A particle in a convex hexagon

The vertices are A(0, 0), B(8, 0), C(9, 4), D(8, 6), E(3, 6) and F(1, 5). Bound the lowest eigenvalue λ of the continuum −∇² with hard walls.

Bounds are rounded outwards (lower ones down, upper ones up), and mean energies are rounded up. Gaps and errors come from the printed bounds.

Each side has a linear function d that vanishes on it, and a point's distance from it is d/|∇d|.

side | function | length | value at (5, 3) | length/distance
AB | d₁ = y | 8 | 3 | 8/3
BC | d₂ = y + 32 − 4x | √17 | 15 | 17/15
CD | d₃ = 22 − 2x − y | √5 | 9 | 5/9
DE | d₄ = 6 − y | 5 | 3 | 5/3
EF | d₅ = x + 9 − 2y | √5 | 8 | 5/8
FA | d₆ = 5x − y | √26 | 22 | 13/11

The area is S = 46.5, the perimeter P = 26.694, and the last column adds up to Q = 7.8290. As d₁ + d₄ = 6, the inradius is R ≤ 6/(1 + 1) ≤ 3.000. With j = 2.4048255… the first zero of J₀, the classical inequalities for convex regions give:

name | inequality | bound
Hersch | λ ≥ (π/2R)² | 0.2741
Makai | λ ≥ (πP/4S)² | 0.2032
Faber–Krahn | λ ≥ πj²/S | 0.3907
Pólya–Szegő | λ ≤ j²Q/2S | 0.4869
Pólya | λ ≤ (πP/2S)² | 0.8132

Next, |∇ψ|² = (∂yψ)² + (∂xψ)². The longest chords in these directions are 6×(0, 1) (between E and (3, 0)) and (41/5)×(1, 0) (between C and (4/5, 4)). On a chord t×v, the squared derivative along v costs at least π²/t², so λ ≥ π²(1/36 + 25/1681) ≥ 0.4209.

Barta's bound is the infimum of −∇²φ/φ for a positive φ. With φ = d₁^0.9 d₂^0.6 d₃^0.5 d₄^0.8 d₅^0.2 d₆^0.9 that ratio is

0.09/d₁² + 4.08/d₂² + 1.25/d₃² + 0.16/d₄² + 0.8/d₅² + 2.34/d₆² − 1.08/(d₁d₂) + 0.9/(d₁d₃) + 1.44/(d₁d₄) + 0.72/(d₁d₅) + 1.62/(d₁d₆) − 4.2/(d₂d₃) + 0.96/(d₂d₄) + 1.44/(d₂d₅) + 22.68/(d₂d₆) − 0.8/(d₃d₄) + 8.1/(d₃d₆) − 0.64/(d₄d₅) − 1.44/(d₄d₆) − 2.52/(d₅d₆).

Exact Bernstein coefficients on 16 triangles show it to be at least 0.313. At (4.6, 3.6), where d = (3.6, 17.2, 9.2, 2.4, 6.4, 19.4), it is 0.3139. This bound is below Faber–Krahn's.

Crouzeix–Raviart elements prove λ₂ ≥ 0.892, so Temple's bound is mean − variance/(0.892 − mean). The trial states are d₁d₂d₃d₄d₅d₆ times a polynomial. The mean energy and variance below belong to the polynomial that is best for Temple, and Rayleigh's upper bound has its own.

degree | terms | mean | variance | Temple | Rayleigh | gap/Rayleigh | time
0 | 1 | 0.5909 | 0.270 | no bound | 0.5909 | – | 6 ms
1 | 3 | 0.4752 | 0.06286 | 0.3243 | 0.4640 | 30% | 7 ms
2 | 6 | 0.4685 | 0.06009 | 0.3266 | 0.4470 | 27% | 10 ms
4 | 15 | 0.4620 | 0.0490 | 0.3480 | 0.4377 | 20% | 20 ms
6 | 28 | 0.4559 | 0.03813 | 0.3684 | 0.4354 | 15% | 20 ms
8 | 45 | 0.4524 | 0.0314 | 0.3809 | 0.43470 | 12% | 40 ms

Lehmann–Goerisch with 756 quintic finite-element functions gives 0.4342078 ≤ λ ≤ 0.4342082. Measured from the latter, Temple's error at degree 8 is about 110 times Rayleigh's. At E, with 153.4°, ψ grows as r^1.17, but these polynomials as r².